3-state Potts model on the stuffed honeycomb lattice, with J₁, J₁′, J₂′ and J₃

The infinite stuffed honeycomb lattice consists of the integer points (x, y), of type A where x − y is divisible by 3 and B elsewhere, with metric R² = x² + xy + y². Each site has one of 3 colours s, and H = Σ J δ(sᵢ, sⱼ), counting each pair once, with couplings labelled by symmetry class.

class | R² | example | pairs per site
1 | 1 | (0,0) to (1,0), A–B | 2
1′ | 1 | (1,0) to (0,1), B–B | 1
2′ | 3 | (0,0) to (1,1), A–A | 1
3 | 4 | (0,0) to (2,0), A–B | 2

Bound the ground-state energy per site, E₀, for (J₁, J₁′, J₂′, J₃) = (12, 11, 8, 3), (2, 2, 1, −1), (−8, 8, −3, 1) and (20, 9, 13, 9).

With spatial averages P = ⟨δ(sᵢ, sⱼ)⟩, the energy per site is E = 2J₁P₁ + J₁′P₁′ + J₂′P₂′ + 2J₃P₃. An inequality that holds in every state of a small cluster can be averaged over all the cluster's symmetry images. That makes it a linear constraint on these moments in any configuration, periodic or not. Below, a, b, c, … are the values on a cluster's sites, in order, and brackets give the classes of their pairs. Each step adds a constraint that the last optimum violates, and minimizes E again. The steps were picked from a wider search, with the final certificate known.

For (12, 11, 8, 3), E = 24P₁ + 11P₁′ + 8P₂′ + 6P₃. Term by term, E ≥ 0 at the moments (P₁, P₁′, P₂′, P₃) = (0, 0, 0, 0).
On the 4-site cluster a (0,0), b (1,0), c (2,0), d (1,1) [ab, bd, cd in class 1; bc in 1′; ad in 2′; ac in 3], unit weights give ⟨Σ N²⟩ = 4 + 6P₁ + 2P₁′ + 2P₂′ + 2P₃ ≥ 4+1+1, or L₁ = −1 + 3P₁ + P₁′ + P₂′ + P₃ ≥ 0. Here N is the total weight of the sites of one colour, and 3 integers with a given sum have the least Σ N² when as equal as possible. It was −1 at the last optimum; now linear programming gives E ≥ 6 at (0, 0, 0, 1).
On the rhombus a (0,0), b (1,0), c (0,1), d (1,1) [ab, ac, bd, cd in 1; bc in 1′; ad in 2′], unit weights give ⟨Σ N²⟩ = 4 + 8P₁ + 2P₁′ + 2P₂′ ≥ 4+1+1, or L₂ = −1 + 4P₁ + P₁′ + P₂′ ≥ 0. It was −1; now E ≥ 15/2 at (1/4, 0, 0, 1/4).
On a (0,0), b (1,0), c (1,1), d (−1,2) [ab, bc in 1; ac, ad, cd in 2′; bd in 3], unit weights give ⟨Σ N²⟩ = 4 + 4P₁ + 6P₂′ + 2P₃ ≥ 4+1+1, or L₃ = −1 + 2P₁ + 3P₂′ + P₃ ≥ 0. It was −1/4; now E ≥ 68/9 at (2/9, 0, 1/9, 2/9).
On a (2,−1), b (0,0), c (1,0), d (0,1), e (1,1) [ac, bc, bd, ce, de in 1; cd in 1′; ab, ae, be in 2′; ad in 3], unit weights give ⟨Σ N²⟩ = 5 + 10P₁ + 2P₁′ + 6P₂′ + 2P₃ ≥ 4+4+1, or L₄ = −2 + 5P₁ + P₁′ + 3P₂′ + P₃ ≥ 0. It was −1/3; now E ≥ 23/3 at (1/6, 0, 1/3, 1/6).
The certificate is E − 23/3 = (17/3)L₁ + (4/3)L₂ + (1/3)L₄ + (11/3)P₁′, in which no term is negative. From above, a search of periodic cells suggests colour 1 at (0,0), (2,2); colour 2 at (2,0), (0,1), (1,2); otherwise colour 3, with periods (3,0), (0,3) (9-site √3×√3 cell). Per cell 3 of 18, 0 of 9, 3 of 9 and 3 of 18 pairs are alike, which matches the optimum, so E₀ = 23/3.
Relative to the ordering energy (a uniformly random configuration’s energy minus this one’s), 49/3 − 23/3 = 26/3, the gap went 88%, 19%, 1.9%, 1.3%, 0, and dropping one constraint reopens it to 9.3% (L₁), 7.7% (L₂) or 1.3% (L₄). In this structure (1,1) and its periodic copies can each change at no cost, and no two share a term, so the residual entropy is at least (1/9) ln 2 per site.

For (2, 2, 1, −1), E = 4P₁ + 2P₁′ + P₂′ − 2P₃. With L₁ to L₄, E ≥ −1 at (0, 0, 1, 1).
On (0,0), (2,0), (1,1) [bc in 1; ac in 2′; ab in 3], weights −1, 1, 1 give ⟨Σ N²⟩ = 3 + 2P₁ − 2P₂′ − 2P₃ ≥ 1, or L₅ = 1 + P₁ − P₂′ − P₃ ≥ 0. It was −1, but (1/5, 0, 1/5, 1) still reaches −1.
On (0,0), (1,0), (2,0) [ab in 1; bc in 1′; ac in 3], weights −1, 1, 1 give ⟨Σ N²⟩ = 3 − 2P₁ + 2P₁′ − 2P₃ ≥ 1, or L₆ = 1 − P₁ + P₁′ − P₃ ≥ 0. It was −1/5; now E ≥ −5/6 at (1/6, 1/6, 1/6, 1).
The certificate is E + 5/6 = (7/6)L₂ + (1/6)L₅ + (5/6)L₆ + (1 − P₃). Take colour 1 at (0,0), (2,0), (0,2); colour 2 at (0,1), (2,1), (0,3); otherwise colour 3, with periods (2,2), (−2,4) (12-site 2×2 cell). Per cell 4 of 24, 2 of 12, 2 of 12 and 24 of 24 pairs are alike, which matches the optimum, so E₀ = −5/6.
Relative to the ordering energy, 5/3 + 5/6 = 5/2, the gap went 6.7%, 6.7%, 0, and dropping one constraint reopens it to 16% (L₂), 6.7% (L₅) or 6.7% (L₆). For general couplings the multipliers are (2J₁ + J₁′ + J₂′)/6 on L₂, (2J₁ + J₁′ − 5J₂′)/6 on L₅, (5J₁′ − 2J₁ − J₂′)/6 on L₆ and J₂′ − J₁′ − 2J₃ on (1 − P₃). Varying J₁′ alone, the proof holds for 1 ≤ J₁′ ≤ 3.

For (−8, 8, −3, 1), E = −16P₁ + 8P₁′ − 3P₂′ + 2P₃. With L₁ to L₆, E ≥ −19 at (1, 0, 1, 0).
On (0,0), (1,0), (0,1) [ab, ac in 1; bc in 1′], weights −1, 1, 1 give ⟨Σ N²⟩ = 3 − 4P₁ + 2P₁′ ≥ 1, or L₇ = 1 − 2P₁ + P₁′ ≥ 0. It was −1; now E ≥ −11 at (1, 1, 1, 0).
On the sites of L₅, weights 1, 1, −1 give ⟨Σ N²⟩ = 3 − 2P₁ − 2P₂′ + 2P₃ ≥ 1, or L₈ = 1 − P₁ − P₂′ + P₃ ≥ 0. It was −1; now E ≥ −10 at (1/2, 0, 1, 1/2).
The certificate is E + 10 = 7L₇ + 2L₈ + P₁′ + (1 − P₂′). Take colour 1 where x − y ≡ 1 mod 3; otherwise colour 2 (3-site cell). Per cell 3 of 6, 0 of 3, 3 of 3 and 3 of 6 pairs are alike, which matches the optimum, so E₀ = −10.
Relative to the ordering energy, −3 + 10 = 7, the gap went 129%, 14%, 0, and dropping one constraint reopens it to 86% (L₇) or 14% (L₈). As P₁ = 1/2 − (1/2)L₇ + (1/2)P₁′, any configuration within ε of E₀ has 1/2 − (1/14)ε ≤ P₁ ≤ 1/2 + (1/2)ε.

For (20, 9, 13, 9), E = 40P₁ + 9P₁′ + 13P₂′ + 18P₃. With L₁ to L₈, E ≥ 11 at (0, 1/2, 1/2, 0).
On a (2,−1), b (0,0), c (1,0), d (0,1), e (1,1), with [ab] for δ(a, b), add these lines, whose means follow the arrows:
  2([ac] + [bc] + [bd] + [ce] + [de]) → 10P₁
  2[cd] → 2P₁′
  [ab] + [ae] + [be] → 3P₂′
  2[ad] → 2P₃
Over 3⁵ states the least sum is 3, so L₉ = −3 + 10P₁ + 2P₁′ + 3P₂′ + 2P₃ ≥ 0. It was −1/2; now E ≥ 25/2 at (1/6, 1/6, 1/3, 0).
On a (0,0), b (1,0), c (2,0), d (3,0), e (1,1), f (−1,2), g (0,2), k (1,2), l (2,2), add:
  2([ab] + [be] + [cd] + [ce] + [eg] + [ek] + [fg] + [kl]) → 16P₁
  2([bc] + [gk]) → 4P₁′
  [ae] + [af] + [de] + [dl] + [ef] + [el] → 6P₂′
  2([ac] + [ag] + [bd] + [bf] + [cl] + [dk] + [fk] + [gl]) → 16P₃
Over 3⁹ states the least sum is 6, so L₁₀ = −3 + 8P₁ + 2P₁′ + 3P₂′ + 8P₃ ≥ 0. It was −1/3; now E ≥ 13 at (0, 0, 1, 0).
The certificate is E − 13 = L₁ + (5/2)L₉ + (3/2)L₁₀. Take colour 1 where x − y ≡ 2 mod 3; colour 2 for 0; otherwise colour 3 (3-site cell). Per cell 0 of 6, 0 of 3, 3 of 3 and 0 of 6 pairs are alike, which matches the optimum, so E₀ = 13.
Relative to the ordering energy, 80/3 − 13 = 41/3, the gap went 15%, 3.7%, 0, and dropping one constraint reopens it to 0.30% (L₁), 6.8% (L₉) or 3.7% (L₁₀). For general couplings the multipliers are 16J₂′ − 9J₁ − 3J₃ on L₁, (5J₁ − 8J₂′ + J₃)/2 on L₉, (J₁ − 2J₂′ + J₃)/2 on L₁₀ and 3J₁ + J₁′ − 6J₂′ + J₃ on P₁′. Varying J₂′ alone, the proof holds for 207/16 ≤ J₂′ ≤ 13.

The searches whose results were kept took 0.6 s.